Bottom of the lowest band, from local energies, in a base-centred monoclinic lattice with space group C2/c

A particle in the infinite continuum has H = −∇² + V, where

V = −3 C₁ + 4 C₂
C₁ = cos x cos y
C₂ = sin(x + z) sin y

The coordinates are the phases bᵢ·r of the conventional cell's reciprocal basis, so ∇² = ∂x² + 0.5∂x∂z + 0.75∂y² + 2∂z², with energies in units of ħ²b₁²/2m. Reciprocal vectors G = (h, j, l) have integer entries with h + j even, and |G|² = h² + 0.5hl + 0.75j² + 2l². Bound the least energy E₀, which is measured from V's mean.

Bounds are rounded outwards (lower ones down, upper ones up). Percentages come from the printed numbers.

Term by term V ≥ −(3×1 + 4×1) = −7, and subdividing the cell proves V ≥ v = −5.01. To improve on E₀ ≥ −5.01, write H = (∇ + ∇S)†·(∇ + ∇S) + ε, with S real and periodic. Here ε = V + ∇²S − |∇S|² is the local energy of exp(−S). The first term is nonnegative and annihilates exp(−S), so min ε ≤ E₀ ≤ max ε (Barta).

Build S from C₁ and C₂. Each symmetrized wave C below has −∇²C = tC, so its coefficient in ∇Cᵢ·∇Cⱼ is that in CᵢCⱼ times (tᵢ + tⱼ − t)/2.

wave | t | size at most
C₁ | 1.75 | 1
C₂ | 4.25 | 1
C₃ = cos 2y | 3 | 1
C₄ = cos 2x | 4 | 1
C₅ = sin 2y sin z | 5 | 1
C₆ = cos 2x cos 2y | 7 | 1
C₇ = sin(2x + z) sin 2y | 10 | 1
C₈ = cos(2x + 2z) | 14 | 1
C₉ = cos(2x + 2z) cos 2y | 17 | 1

C₁² = 1/4 + (1/4) C₃ + (1/4) C₄ + (1/4) C₆, so |∇C₁|² = 7/16 + (1/16) C₃ − (1/16) C₄ − (7/16) C₆
C₁C₂ = (1/4) C₅ + (1/4) C₇, so ∇C₁·∇C₂ = (1/8) C₅ − (1/2) C₇
C₂² = 1/4 − (1/4) C₃ − (1/4) C₈ + (1/4) C₉, so |∇C₂|² = 17/16 − (11/16) C₃ + (11/16) C₈ − (17/16) C₉

For S = s₁C₁ + s₂C₂, ε has mean −0.4375 s₁² − 1.0625 s₂², and its terms include C₁ times −3 − 1.75 s₁ and C₂ times 4 − 4.25 s₂.

The coefficients −12/7 and 16/17 would make ∇²S cancel V. Tuned for a term-by-term estimate, S = −0.65 C₁ + 0.49 C₂ gives
ε = −0.43995 − 1.8625 C₁ + 1.9175 C₂ + 0.1386625 C₃ + 0.02640625 C₄ + 0.079625 C₅ + 0.18484375 C₆ − 0.3185 C₇ − 0.16506875 C₈ + 0.25510625 C₉.
The waves add up to at most 4.949 in size, so E₀ ≥ −5.39, which is no better than v.

Tuned for the true minimum, S = −0.77 C₁ + 0.58 C₂ gives
ε = −0.61681875 − 1.6525 C₁ + 1.535 C₂ + 0.19421875 C₃ + 0.03705625 C₄ + 0.11165 C₅ + 0.25939375 C₆ − 0.4466 C₇ − 0.231275 C₈ + 0.357425 C₉.
Subdivision proves −2.45 ≤ ε ≤ 2.3 everywhere.

Since min ε is concave in S, it can be maximized numerically, and then proved by subdivision. The listed waves join S in order of their terms' sizes in the last ε above. The shortfall is measured from the upper end of −1.6081 ≤ E₀ ≤ −1.6080, which Ritz's method and a Schur complement give in 535 fully symmetric functions (the ground state is positive, so it has that symmetry).

waves in S | rounded coefficients of C₁, C₂ | E₀ ≥ | relative shortfall | time
C₁ and C₂ | −0.76, 0.59 | −2.45 | 52% | 80 ms
+ C₇, C₉ | −0.93, 0.76 | −2.20 | 37% | 0.3 s
+ C₃, C₆, C₈ | −1.1, 0.75 | −2.00 | 24% | 1.1 s
+ C₄, C₅ | −1.1, 0.71 | −1.87 | 16% | 2.0 s
+ 9 more from the previous row's ε | −1.2, 0.77 | −1.72 | 7.0% | 0.8 s
+ 18 more from the previous row's ε | −1.3, 0.81 | −1.647 | 2.4% | 1.3 s

The dual of the first row minimizes the energy over densities subject only to the uncertainty relation ⟨−∇²⟩ ≥ (49/64) ⟨C₁⟩²/⟨7/16 + (1/16) C₃ − (1/16) C₄ − (7/16) C₆⟩ and those for other mixtures of C₁ and C₂. These means are uncertified:

mean of | relaxed density | ground state
C₁ | 0.45 | 0.45
C₂ | −0.50 | −0.30
−∇² | 0.93 | 0.97

Second-order perturbation theory gives −3²×(1/4)/1.75 − 4²×(1/4)/4.25 ≈ −2.227, which is provably too low, by about 38% of |E₀|.